Free energy of the ternary alloy on the king's-move lattice

The infinite king's-move lattice has a site at each integer (x,y). Bonds join sites that differ by (1,0), (0,1), (1,−1) or (1,1). Each site holds an atom a, b or c, at equal chemical potentials. aᵢ is 1 if site i holds a, [ab]ᵢⱼ is 1 if the two sites hold one a and one b, both are otherwise 0, and so on. The Boltzmann weight has a factor (4/3)^([ab]ᵢⱼ) · (1/3)^([ac]ᵢⱼ) · (2/3)^([bc]ᵢⱼ) for each bond. Bound κ = lim Z^(1/N), where Z sums these weights on a rectangle of N sites with free boundaries. The free energy per site is −kT ln κ.

Bounds are rounded outwards (lower ones down, upper ones up), and the gaps between them come from the printed numbers.

Let λₙ and μₙ be the growth factors of Z per row on an open strip and on a cylinder, with rows of n sites. Building Z column by column instead uses a matrix S that is symmetric, because the weights are mirror symmetric. Rayleigh's principle for S, with half of a strip as trial vector, gives κ^(n−m) ≥ λₙ/λₘ for odd m < n, and tr Sⁿ gives κⁿ ≤ μₙ for even n (Calkin–Wilf).

Each growth factor is the top eigenvalue of a transfer matrix T. Rows equivalent under spatial symmetry form one class. Entry (i, j) sums the weights of all rows of class j that can follow one of class i.

Strip of 1, on a, b, c: 3T = [3 4 1; 4 3 2; 1 2 3] has the characteristic factor x³ − 9x² + 6x + 20, so λ₁ ≈ 2.6414.
Strip of 2, on aa, ab, ac, bb, bc, cc: 243T = [243 1152 18 768 64 3; 432 1152 48 432 96 12; 27 192 18 192 96 27; 768 1152 128 243 144 48; 48 192 48 108 144 108; 3 32 18 48 144 243] maps (50, 47, 10, 51, 9, 3) to (106227, 99156, 21291, 107657, 19032, 6307), so 6307/3 ≤ 243λ₂ ≤ 21291/10. Numerically, λ₂ ≈ 8.6974.
Cylinder of 2, joined both ways round, on aa, ab, ac, bb, bc, cc: 6561T = [6561 55296 54 36864 512 9; 15552 57600 240 15552 1056 72; 243 3840 90 4608 1344 243; 36864 55296 1024 6561 1728 576; 576 4224 336 1944 1872 1944; 9 256 54 576 1728 6561] maps (274, 243, 25, 274, 19, 3) to (25346483, 22545576, 2290809, 25395538, 1766712, 276363), so 2290809/25 ≤ 6561μ₂ ≤ 1766712/19. Numerically, μ₂ ≈ 14.129.

Each eigenvalue lies between a Rayleigh quotient and the largest ratio (Tv)ᵢ/vᵢ of a positive vector (Collatz–Wielandt), and what follows uses those enclosures unrounded, or the exact values. The table takes the best m, and gives the least gap so far in ln κ over the estimated entropy, Δ ≈ 0.670 per site.
n | m | κ ≥ | κ ≤ | gap/Δ | time
2 | 1 | 3.2926 | 3.7590 | 20% | <0.01 s
3 | 1 | 3.4778 | – | 12% | <0.01 s
4 | 3 | 3.6768 | 3.6805 | 0.15% | <0.01 s
5 | 3 | 3.6769 | – | 0.15% | <0.01 s
6 | 5 | 3.67704 | 3.67728 | 0.0097% | 0.01 s
7 | 5 | 3.67705 | – | 0.0093% | <0.01 s
8 | 7 | 3.677061 | 3.677080 | 0.00077% | 0.1 s
9 | 7 | 3.677062 | – | 0.00073% | 0.1 s
10 | 9 | 3.6770627 | 3.6770644 | 6.9×10⁻⁵% | 1 s
11 | 9 | 3.6770628 | – | 6.5×10⁻⁵% | 1 s
12 | 11 | 3.67706292 | 3.67706308 | 6.5×10⁻⁶% | 14 s

Parity matters here: λ₅/λ₄ = 3.677100 exceeds κ and μ₃^(1/3) = 3.664 is below κ.

Altogether 1.302114313 ≤ ln κ ≤ 1.302114358. With all weights raised to the powers 1 ∓ 0.0005, μ₁₂ gives κ ≤ 3.67590067 and κ ≤ 3.67822593. As ln κ is convex in that power, chords to κ ≥ 3.67706292 bound its slope, the mean log weight per site: 0.63226 ≤ ⟨ln w⟩ ≤ 0.63248. So the entropy has 0.66963 ≤ ln κ − ⟨ln w⟩ ≤ 0.66986.